Local energies of the transverse-field Ising comb

Each cell n ∈ ℤ has two spins ½, with Pauli matrices (Xₙ, Yₙ, Zₙ) and (X′ₙ, Y′ₙ, Z′ₙ), and

H = Σₙ [−ZₙZₙ₊₁ − 0.5 ZₙZ′ₙ − Xₙ − X′ₙ].

Bound the ground-state energy per cell, e, by Barta's inequality with Jastrow functions.

Bounds are rounded outwards (lower ones down, upper ones and ⟨H⟩ up), but a fraction's decimal after ≈ is rounded to the nearest. Gaps come from the printed bounds.

No off-diagonal element in the z basis is positive. The ground state is then nonnegative, so for any ψ > 0, e is an average of the local energy Hψ/ψ per cell over configurations, and at least its minimum. A pattern lists the sites in the order 1, 1′, 2, … and repeats.

For ψ = 1 the local energy is −3.5 on ↑↑, −2.5 on ↑↓, −3 on ↑↑↑↓, −1 on ↑↑↓↑ and −19/6 on ↑↑↑↑↑↓, and a search of all patterns finds nothing lower than −3.5.

For ψ = Πₙ u^((1/2) (ZₙZ′ₙ + Z′ₙZₙ₊₁)), lowering Zₙ multiplies ψ by u^(−Z′ₙ₋₁ − Z′ₙ); lowering Z′ₙ, by u^(−Zₙ − Zₙ₊₁) (with the values before the move).

pattern | local energy | at u = 9/8
↑↑ | −1.5 − 2u⁻² | −3.0802
↑↓ | −0.5 − 2u² | −3.0313
↑↑↑↓ | −2 − 0.5(u⁻² + u²) | −3.0279
↑↑↓↑ | −0.5(u⁻² + u²) | −1.0279
↑↑↑↑↑↓ | −11/6 − u⁻² − (1/3)u² | −3.0453

Each piece of the local energy depends on at most three consecutive spins, so a configuration is a path through overlapping words, and the lowest is a cycle. The table shows a few, including the lowest from a search of them all, the pattern ↑↑, so e ≥ −499/162 ≈ −3.0802.

For ψ = Πₙ u^((1/2) ZₙZ′ₙ) v^((1/2) ZₙZₙ₊₁) w^((1/2) Z′ₙZₙ₊₁), lowering Zₙ multiplies ψ by u^(−Z′ₙ) v^(−Zₙ₋₁ − Zₙ₊₁) w^(−Z′ₙ₋₁); lowering Z′ₙ, by u^(−Zₙ) w^(−Zₙ₊₁).

pattern | local energy | at u = 5/4, v = 3/2, w = 9/8
↑↑ | −1.5 − u⁻¹v⁻²w⁻¹ − u⁻¹w⁻¹ | −2.5272
↑↓ | −0.5 − uv⁻²w − uw | −2.53125
↑↑↑↓ | −1 − 0.5(u⁻¹v⁻²w + u⁻¹w⁻¹ + uv⁻²w⁻¹ + uw) | −2.5056
↑↑↓↑ | 1 − 0.5(u⁻¹w + u⁻¹v²w⁻¹ + uw⁻¹ + uv²w) | −2.3876
↑↑↓↓ | 0.5 − u⁻¹w − u⁻¹v²w | −2.4250
↑↑↑↓↑↓ | −5/6 − (1/3)(u⁻¹v⁻²w + u⁻¹w⁻¹ + uv⁻²w⁻¹ + uv⁻²w) − (2/3)uw | −2.5141

With words of five spins, the search finds no cycle below the pattern ↑↓, so e ≥ −2.53125.

A matrix-product state of bond dimension 32 gives e ≤ −2.364. Each row below optimizes one factor for every product of z components of its type and of even degree. Distances count places in the order above. The factors printed above were simplified, so a row of the same type can do better. A gap is the distance to −2.364 as a fraction of |e| ≈ 2.364.

products | factors | e ≥ | gap | some lowest patterns | ⟨H⟩ in ψ | time
pairs, distance ≤ 1 | 2 | −3.062 | 30% | ↑↑, ↑↓ | −2.046 | 0.01 s
pairs, distance ≤ 2 | 4 | −2.499 | 5.7% | ↑↑, ↑↓, ↑↑↑↓ | −2.311 | 0.04 s
pairs, distance ≤ 3 | 6 | −2.499 | 5.7% | ↑↑, ↑↓, ↓↑ | −2.310 | 0.02 s
pairs, distance ≤ 4 | 8 | −2.451 | 3.7% | ↑↑, ↑↓, ↓↑ | −2.326 | 0.07 s
pairs, distance ≤ 5 | 10 | −2.451 | 3.7% | ↑↑, ↑↓, ↓↑ | −2.326 | 0.03 s
pairs, distance ≤ 6 | 12 | −2.440 | 3.2% | ↑↑↑↓, ↑↑↑↑↑↓, ↓↑↓↓↓↓ | not computed | 0.2 s
degree ≤ 4, distance ≤ 3 | 8 | −2.494 | 5.5% | ↑↑, ↑↓, ↑↑↑↓ | −2.308 | 0.04 s
degree ≤ 4, distance ≤ 4 | 16 | −2.419 | 2.3% | ↑↑, ↑↓, ↑↑↑↑↑↓ | −2.340 | 0.1 s

So local energies and that state give −2.419 ≤ e ≤ −2.364. The lower bound comes from the optimized factors of the row “degree ≤ 4, distance ≤ 4”, by a separate certificate that is not printed. For comparison, locally translation-invariant density matrices on seven spins give e ≥ −2.394 (0.3 s), a gap of 0.030, which is 1.8 times narrower than the 0.055 of local energies. Altogether, with those density matrices, −2.394 ≤ e ≤ −2.364.